Ground-state bootstrap of a soft mode with three components

On the whole of ℝ³, with ħ = 1, H = ½(p_x² + p_y² + p_z²) + V and
  V = −0.5(x² + y² + z²) − 0.25(x² + y² + z²)² + 0.5(x²y² + x²z² + y²z²) + 0.1(x² + y² + z²)³ + 0.25x².
Bound the ground energy E₀ on both sides.

Bounds, including derived ones, are rounded outwards (lower ones down, upper ones up). Widths and growth factors come from the printed numbers, and keep two significant digits.

Expanded, V = 0.1x⁶ + 0.3x⁴y² + 0.3x⁴z² + 0.3x²y⁴ + 0.6x²y²z² + 0.3x²z⁴ + 0.1y⁶ + 0.3y⁴z² + 0.3y²z⁴ + 0.1z⁶ − 0.25x⁴ − 0.25y⁴ − 0.25z⁴ − 0.25x² − 0.5y² − 0.5z². The ground state is invariant under z → −z, y → −y, x → −x and (y, z) → (z, y). The partial derivatives of V are
  V_x = 0.6x⁵ + 1.2x³y² + 1.2x³z² + 0.6xy⁴ + 1.2xy²z² + 0.6xz⁴ − x³ − 0.5x
  V_y = 0.6x⁴y + 1.2x²y³ + 1.2x²yz² + 0.6y⁵ + 1.2y³z² + 0.6yz⁴ − y³ − y
  V_z = 0.6x⁴z + 1.2x²y²z + 1.2x²z³ + 0.6y⁴z + 1.2y²z³ + 0.6z⁵ − z³ − z
Stationarity, ⟨[H, O]⟩ = 0, gives
  O = xp_x: ⟨p_x²⟩ = 0.6⟨x⁶⟩ + 1.2⟨x⁴y²⟩ + 1.2⟨x⁴z²⟩ + 0.6⟨x²y⁴⟩ + 1.2⟨x²y²z²⟩ + 0.6⟨x²z⁴⟩ − ⟨x⁴⟩ − 0.5⟨x²⟩
  O = yp_y: ⟨p_y²⟩ = 0.6⟨x⁴y²⟩ + 1.2⟨x²y⁴⟩ + 1.2⟨x²y²z²⟩ + 0.6⟨y⁶⟩ + 1.2⟨y⁴z²⟩ + 0.6⟨y²z⁴⟩ − ⟨y⁴⟩ − ⟨y²⟩
So E₀ = ⟨ε⟩, with ε = 0.4x⁶ + 1.2x⁴y² + 1.2x⁴z² + 1.2x²y⁴ + 2.4x²y²z² + 1.2x²z⁴ + 0.4y⁶ + 1.2y⁴z² + 1.2y²z⁴ + 0.4z⁶ − 0.75x⁴ − 0.75y⁴ − 0.75z⁴ − 0.5x² − y² − z².

Every state has ⟨O†O⟩ ≥ 0, and the ground state also has ⟨O†[H, O]⟩ ≥ 0, as O cannot lower its energy. For O = ∂_x + W, with a polynomial W, these are ⟨P⟩ ≥ 0 and ⟨N⟩ ≥ 0, where
  P = xV_x + W² − W_x, N = ½V_xx − 2WV_x + 0.5|∇W|², and likewise in the other variables.

From below:
  O = ∂_x + 0.52x + 0.15x³ + 0.43xy² + 0.43xz²: P₁ = 0.6225x⁶ + 1.329x⁴y² + 1.329x⁴z² + 0.7849x²y⁴ + 1.5698x²y²z² + 0.7849x²z⁴ − 0.844x⁴ + 0.4472x²y² + 0.4472x²z² − 0.6796x² − 0.43y² − 0.43z² − 0.52
  O = ∂_y + 0.17y + 0.47x²y + 0.24y³ + 0.48yz²: P₂ = 0.8209x⁴y² + 1.4256x²y⁴ + 1.6512x²y²z² + 0.6576y⁶ + 1.4304y⁴z² + 0.8304y²z⁴ + 0.1598x²y² − 0.9184y⁴ + 0.1632y²z² − 0.47x² − 1.6911y² − 0.48z² − 0.17
  O = ∂_z + 0.17z + 0.47x²z + 0.48y²z + 0.24z³: P₃ = 0.8209x⁴z² + 1.6512x²y²z² + 1.4256x²z⁴ + 0.8304y⁴z² + 1.4304y²z⁴ + 0.6576z⁶ + 0.1598x²z² + 0.1632y²z² − 0.9184z⁴ − 0.47x² − 0.48y² − 1.6911z² − 0.17
  ε − 0.5P₁ − 0.5P₂ − 0.5P₃ = 0.08875x⁶ + 0.12505x⁴y² + 0.12505x⁴z² + 0.09475x²y⁴ − 0.0361x²y²z² + 0.09475x²z⁴ + 0.0712y⁶ + 0.0696y⁴z² + 0.0696y²z⁴ + 0.0712z⁶ − 0.328x⁴ − 0.3035x²y² − 0.3035x²z² − 0.2908y⁴ − 0.1632y²z² − 0.2908z⁴ + 0.3098x² + 0.30055y² + 0.30055z² + 0.43
This equals 0.42 + Σ vᵀGv, where the positive pivots of G's Gaussian elimination show that it is a sum of squares:
  v = (x², 1), G = [0.0036, −0.00355; −0.00355, 0.01], pivots ≈ 0.0036, 0.0065
  v = (xz², xy², x³, x), G = [0.01771, 0.01077, 0.033735, −0.06614; 0.01077, 0.01771, 0.033735, −0.06614; 0.033735, 0.033735, 0.08875, −0.1658; −0.06614, −0.06614, −0.1658, 0.3169], pivots ≈ 0.018, 0.011, 0.0088, 3.0×10⁻⁴
  v = (yz², y³, x²y, y), G = [0.0268, 0.021405, −0.01441, −0.0408; 0.021405, 0.0712, 0.03852, −0.1454; −0.01441, 0.03852, 0.05758, −0.08561; −0.0408, −0.1454, −0.08561, 0.30055], pivots ≈ 0.027, 0.054, 0.0036, 2.8×10⁻⁴
  v = (z³, y²z, x²z, z), G = [0.0712, 0.0214, 0.03852, −0.1454; 0.0214, 0.02679, −0.01441, −0.0408; 0.03852, −0.01441, 0.05758, −0.08561; −0.1454, −0.0408, −0.08561, 0.30055], pivots ≈ 0.071, 0.020, 0.0036, 2.6×10⁻⁴
Hence E₀ ≥ 0.42.

From above:
  O = ∂_x + 2.6x + 0.1xy² + 0.1xz²: N₄ = −0.12x⁶y² − 0.12x⁶z² − 0.24x⁴y⁴ − 0.48x⁴y²z² − 0.24x⁴z⁴ − 0.12x²y⁶ − 0.36x²y⁴z² − 0.36x²y²z⁴ − 0.12x²z⁶ − 3.12x⁶ − 6.04x⁴y² − 6.04x⁴z² − 3.12x²y⁴ − 6.24x²y²z² − 3.12x²z⁴ + 6.7x⁴ + 1.92x²y² + 1.92x²z² + 0.305y⁴ + 0.61y²z² + 0.305z⁴ + 1.1x² + 0.26y² + 0.26z² + 3.13
  O = ∂_y + 2.7y − 0.1x²y: N₅ = 0.12x⁶y² + 0.24x⁴y⁴ + 0.24x⁴y²z² + 0.12x²y⁶ + 0.24x²y⁴z² + 0.12x²y²z⁴ − 3.24x⁴y² − 6.68x²y⁴ − 6.48x²y²z² − 3.24y⁶ − 6.48y⁴z² − 3.24y²z⁴ + 0.305x⁴ + 1.62x²y² + 0.6x²z² + 6.9y⁴ + 1.8y²z² + 0.3z⁴ − 0.27x² + 3.9y² + 3.145
  O = ∂_z + 2.7z − 0.1x²z: N₆ = 0.12x⁶z² + 0.24x⁴y²z² + 0.24x⁴z⁴ + 0.12x²y⁴z² + 0.24x²y²z⁴ + 0.12x²z⁶ − 3.24x⁴z² − 6.48x²y²z² − 6.68x²z⁴ − 3.24y⁴z² − 6.48y²z⁴ − 3.24z⁶ + 0.305x⁴ + 0.6x²y² + 1.62x²z² + 0.3y⁴ + 1.8y²z² + 6.9z⁴ − 0.27x² + 3.9z² + 3.145
  −ε − 0.15N₄ − 0.15N₅ − 0.15N₆ = 0.068x⁶ + 0.192x⁴y² + 0.192x⁴z² + 0.27x²y⁴ + 0.48x²y²z² + 0.27x²z⁴ + 0.086y⁶ + 0.258y⁴z² + 0.258y²z⁴ + 0.086z⁶ − 0.3465x⁴ − 0.621x²y² − 0.621x²z² − 0.37575y⁴ − 0.6315y²z² − 0.37575z⁴ + 0.416x² + 0.376y² + 0.376z² − 1.413
This equals −1.53 + Σ vᵀGv:
  v = (z², y², x², 1), G = [0.01825, 0.01625, 0.0145, −0.038; 0.01625, 0.01825, 0.0145, −0.038; 0.0145, 0.0145, 0.0135, −0.0325; −0.038, −0.038, −0.0325, 0.117], pivots ≈ 0.018, 0.0038, 0.0013, 0.033
  v = (xz², xy², x³, x), G = [0.1344, 0.1046, 0.05955, −0.168; 0.1046, 0.1344, 0.05955, −0.168; 0.05955, 0.05955, 0.068, −0.18; −0.168, −0.168, −0.18, 0.481], pivots ≈ 0.13, 0.053, 0.038, 0.0029
  v = (yz², y³, x²y, y), G = [0.1146, 0.0715, 0.0677, −0.166; 0.0715, 0.086, 0.0678, −0.197; 0.0677, 0.0678, 0.0729, −0.157; −0.166, −0.197, −0.157, 0.452], pivots ≈ 0.11, 0.041, 0.017, 5.5×10⁻⁴
  v = (z³, y²z, x²z, z), G = [0.086, 0.0717, 0.0678, −0.197; 0.0717, 0.115, 0.0677, −0.166; 0.0678, 0.0677, 0.0729, −0.157; −0.197, −0.166, −0.157, 0.452], pivots ≈ 0.086, 0.055, 0.017, 5.7×10⁻⁴
Hence E₀ ≤ 1.53.

Give weight 1 to x, y and z and weight 3 to each momentum. Both conditions, for all O up to a total weight, and stationarity, for products of two such O, form a semidefinite program in the moments. Its least and greatest ⟨H⟩ bound E₀, and its duals are checked exactly. The width between the bounds is relative to the zero-point energy, E₀ − min V ≈ 1.82.

constraints | free moments | lower | upper | width | seconds
⟨V⟩ with position moments only | 12 | −1.2581 | none | — | 0.05
weight 3, without ⟨O†[H, O]⟩ ≥ 0 | 12 | 0.43 | none | — | 0.06
weight 3 (23 operators) | 16 | 0.43 | 1.33 | 0.49 | 0.1
weight 4 (47 operators) | 34 | 0.492 | 0.68 | 0.10 | 0.2
weight 5 (86 operators) | 59 | 0.5612 | 0.585 | 0.013 | 0.6
weight 6 (150 operators) | 93 | 0.56552 | 0.56662 | 6.0×10⁻⁴ | 2
weight 7 (249 operators) | 145 | 0.5658671 | 0.5658713 | 2.3×10⁻⁶ | 8
weight 8 (393 operators) | 217 | 0.56586891 | 0.56586898 | 3.8×10⁻⁸ | 49

Trial states give E₀ ≤ 0.666 (Hartree product) and E₀ ≤ 0.5658757 (24 oscillator states a variable). The bootstrap's upper bound passes the first at weight 5.

With constraints left out at weight 6, each bound's distance from the opposite end of the best interval, [0.56586891, 0.56586898], grows by the factor in brackets:

restriction | lower | upper
no product of two momenta | 0.56542 (×1.3) | 0.5672 (×1.8)
no O above weight 3 mixes variables | 0.530 (×100) | 1.17 (×800)
no O above weight 3 mixes three variables | 0.56493 (×2.7) | 0.5751 (×12)
⟨O†[H, O]⟩ ≥ 0 only to weight 5, stationarity kept | 0.5631 (×7.9) | 0.5672 (×1.8)
no O of weight 6 acts on x | 0.5642 (×4.8) | 0.5728 (×9.2)

The same constraints bound other means. The further columns are uncertified.

mean of | certified at weight 6 | a loose optimum at weight 3, without ⟨O†[H, O]⟩ ≥ 0 | Hartree product state
x² | [0.4319, 0.4336] | 0.47 | 0.40
y² | [0.5309, 0.5329] | 0.55 | 0.48
x²y² | [0.18753, 0.18820] | 0.17 | 0.19
y²z² | [0.2199, 0.2213] | 0.19 | 0.23
x⁴ | [0.5131, 0.5168] | 0.74 | 0.42
p_x² | [0.6357, 0.6370] | 0.60 | 0.65

The covariance of x² and y² is in [−0.0436, −0.0410], so they are anticorrelated. O = y − 0.08x²y − 0.06y³ − 0.1yz² has zero mean, ⟨O[H, O]⟩ ≤ 0.3489 and ⟨O²⟩ ≥ 0.3843, so E₁ − E₀ ≤ 0.908 (diagonalization gives 0.904). The variance of y is at least 0.53, so the dipole sum rule makes its polarizability at least 4 × 0.53² ≥ 1.123.